Ground-state bootstrap of a soft mode with three components

On the whole of ℝ³, with ħ = 1, H = ½(p_x² + p_y² + p_z²) + V and
  V = −(x² + y² + z²) + 0.25(x² + y² + z²)² + 3(x²y² + x²z² + y²z²) − 0.5xy.
Bound the ground energy E₀ on both sides.

Bounds, including derived ones, are rounded outwards (lower ones down, upper ones up). Widths and growth factors come from the printed numbers, and keep two significant digits.

Expanded, V = 0.25x⁴ + 3.5x²y² + 3.5x²z² + 0.25y⁴ + 3.5y²z² + 0.25z⁴ − x² − 0.5xy − y² − z². The ground state is invariant under z → −z, (x, y) → (−x, −y) and (x, y) → (y, x). The partial derivatives of V are
  V_x = x³ + 7xy² + 7xz² − 2x − 0.5y
  V_y = 7x²y + y³ + 7yz² − 0.5x − 2y
  V_z = 7x²z + 7y²z + z³ − 2z
Stationarity, ⟨[H, O]⟩ = 0, gives
  O = xp_x: ⟨p_x²⟩ = ⟨x⁴⟩ + 7⟨x²y²⟩ + 7⟨x²z²⟩ − 2⟨x²⟩ − 0.5⟨xy⟩
  O = zp_z: ⟨p_z²⟩ = 7⟨x²z²⟩ + 7⟨y²z²⟩ + ⟨z⁴⟩ − 2⟨z²⟩
So E₀ = ⟨ε⟩, with ε = 0.75x⁴ + 10.5x²y² + 10.5x²z² + 0.75y⁴ + 10.5y²z² + 0.75z⁴ − 2x² − xy − 2y² − 2z².

Every state has ⟨O†O⟩ ≥ 0, and the ground state also has ⟨O†[H, O]⟩ ≥ 0, as O cannot lower its energy. For O = ∂_x + W, with a polynomial W, these are ⟨P⟩ ≥ 0 and ⟨N⟩ ≥ 0, where
  P = xV_x + W² − W_x, N = ½V_xx − 2WV_x + 0.5|∇W|², and likewise in the other variables.

From below:
  O = ∂_x + 0.6x: P₁ = x⁴ + 7x²y² + 7x²z² − 1.64x² − 0.5xy − 0.6
  O = ∂_y + 0.6y: P₂ = 7x²y² + y⁴ + 7y²z² − 0.5xy − 1.64y² − 0.6
  O = ∂_z + 0.6z: P₃ = 7x²z² + 7y²z² + z⁴ − 1.64z² − 0.6
  ε − 0.5P₁ − 0.5P₂ − 0.5P₃ = 0.25x⁴ + 3.5x²y² + 3.5x²z² + 0.25y⁴ + 3.5y²z² + 0.25z⁴ − 1.18x² − 0.5xy − 1.18y² − 1.18z² + 0.9
This equals −0.6 + Σ vᵀGv, where the positive pivots of G's Gaussian elimination show that it is a sum of squares:
  v = (z², y², xy, x², 1), G = [0.25, 0.245, 0.1, 0.245, −0.59; 0.245, 0.25, 0, 0.247, −0.59; 0.1, 0, 3.006, 0, −0.25; 0.245, 0.247, 0, 0.25, −0.59; −0.59, −0.59, −0.25, −0.59, 1.5], pivots ≈ 0.25, 0.0099, 2.0, 0.0046, 0.078
  v = (yz, xz), G = [3.01, −0.1; −0.1, 3.01], pivots ≈ 3.0, 3.0
Hence E₀ ≥ −0.6.

From above:
  O = ∂_x + 4.4x − 0.1y: N₄ = −8.8x⁴ + 0.2x³y − 61.6x²y² − 61.6x²z² + 1.4xy³ + 1.4xyz² + 19.1x² + 4xy + 3.4y² + 3.5z² + 8.685
  O = ∂_y − 0.1x + 4.4y: N₅ = 1.4x³y − 61.6x²y² + 0.2xy³ + 1.4xyz² − 8.8y⁴ − 61.6y²z² + 3.4x² + 4xy + 19.1y² + 3.5z² + 8.685
  O = ∂_z + 4.4z: N₆ = −61.6x²z² − 61.6y²z² − 8.8z⁴ + 3.5x² + 3.5y² + 19.1z² + 8.68
  −ε − 0.09N₄ − 0.09N₅ − 0.09N₆ = 0.042x⁴ − 0.144x³y + 0.588x²y² + 0.588x²z² − 0.144xy³ − 0.252xyz² + 0.042y⁴ + 0.588y²z² + 0.042z⁴ − 0.34x² + 0.28xy − 0.34y² − 0.349z² − 2.3445
This equals −3.15 + Σ vᵀGv:
  v = (z², y², xy, x², 1), G = [0.042, 0.039, −0.032, 0.039, −0.1745; 0.039, 0.042, −0.072, 0.0416, −0.17; −0.032, −0.072, 0.5048, −0.072, 0.14; 0.039, 0.0416, −0.072, 0.042, −0.17; −0.1745, −0.17, 0.14, −0.17, 0.8055], pivots ≈ 0.042, 0.0058, 0.17, 7.2×10⁻⁴, 0.051
  v = (yz, xz), G = [0.51, −0.094; −0.094, 0.51], pivots ≈ 0.51, 0.49
Hence E₀ ≤ 3.15.

Give weight 1 to x, y and z and weight 2 to each momentum. Both conditions, for all O up to a total weight, and stationarity, for products of two such O, form a semidefinite program in the moments. Its least and greatest ⟨H⟩ bound E₀, and its duals are checked exactly. The width between the bounds is relative to the zero-point energy, E₀ − min V ≈ 2.39.

constraints | free moments | lower | upper | width | seconds
⟨V⟩ with position moments only | 9 | −1.0209 | none | — | 0.05
weight 2, without ⟨O†[H, O]⟩ ≥ 0 | 9 | −0.51 | none | — | 0.06
weight 2 (13 operators) | 9 | −0.51 | 3.06 | 1.5 | 0.1
weight 3 (32 operators) | 22 | 1.340 | 1.76 | 0.18 | 0.2
weight 4 (71 operators) | 43 | 1.3714 | 1.390 | 0.0078 | 0.7
weight 5 (140 operators) | 81 | 1.372488 | 1.37270 | 8.9×10⁻⁵ | 2
weight 6 (259 operators) | 137 | 1.37250608 | 1.3725086 | 1.1×10⁻⁶ | 18

Trial states give E₀ ≤ 1.492 (Hartree product) and E₀ ≤ 1.37250658 (24 oscillator states a variable). The bootstrap's upper bound passes the first at weight 4.

With constraints left out at weight 5, each bound's distance from the opposite end of the best interval, [1.37250608, 1.37250658], grows by the factor in brackets:

restriction | lower | upper
momenta appear in no product | 1.333 (×2100) | 2.42 (×5400)
no O above weight 2 mixes variables | 0.10 (×68000) | 2.91 (×7900)
⟨O†[H, O]⟩ ≥ 0 only to weight 4, stationarity kept | 1.3714 (×60) | 1.390 (×90)
⟨O†O⟩ only to weight 4 | 1.37237 (×7.4) | 1.3763 (×20)
no O of weight 5 acts on z | 1.37192 (×32) | 1.384 (×59)

The same constraints bound other means. The further columns are uncertified.

mean of | certified at weight 5 | a loose optimum at weight 2, without ⟨O†[H, O]⟩ ≥ 0 | Hartree product state
x² | [0.32883, 0.32895] | 0.8047 | 0.29
z² | [0.32590, 0.32609] | 0.79 | 0.29
xy | [0.02138, 0.02146] | 0.051 | 0 within 10⁻⁴
y²z² | [0.08279, 0.08282] | 0 within 10⁻⁴ | 0.085
x⁴ | [0.33074, 0.33101] | 1.920 | 0.25
p_x² | [0.82985, 0.83003] | 0.31 | 0.86

The loose optimum has ⟨x⁴⟩/⟨x²⟩² = 2.97, while the true ratio is in [3.056, 3.062]. O = x + y − 0.17x²y − 0.17xy² − 0.16xz² − 0.16yz² has zero mean, ⟨O[H, O]⟩ ≤ 0.8128 and ⟨O²⟩ ≥ 0.5866, so E₁ − E₀ ≤ 1.386 (diagonalization gives 1.382). The harmonic approximation min V + ½Σω, with min V ≈ −1.021 and ω ≈ 1.99, 3.46, 3.47, gives 3.439, which is provably too high.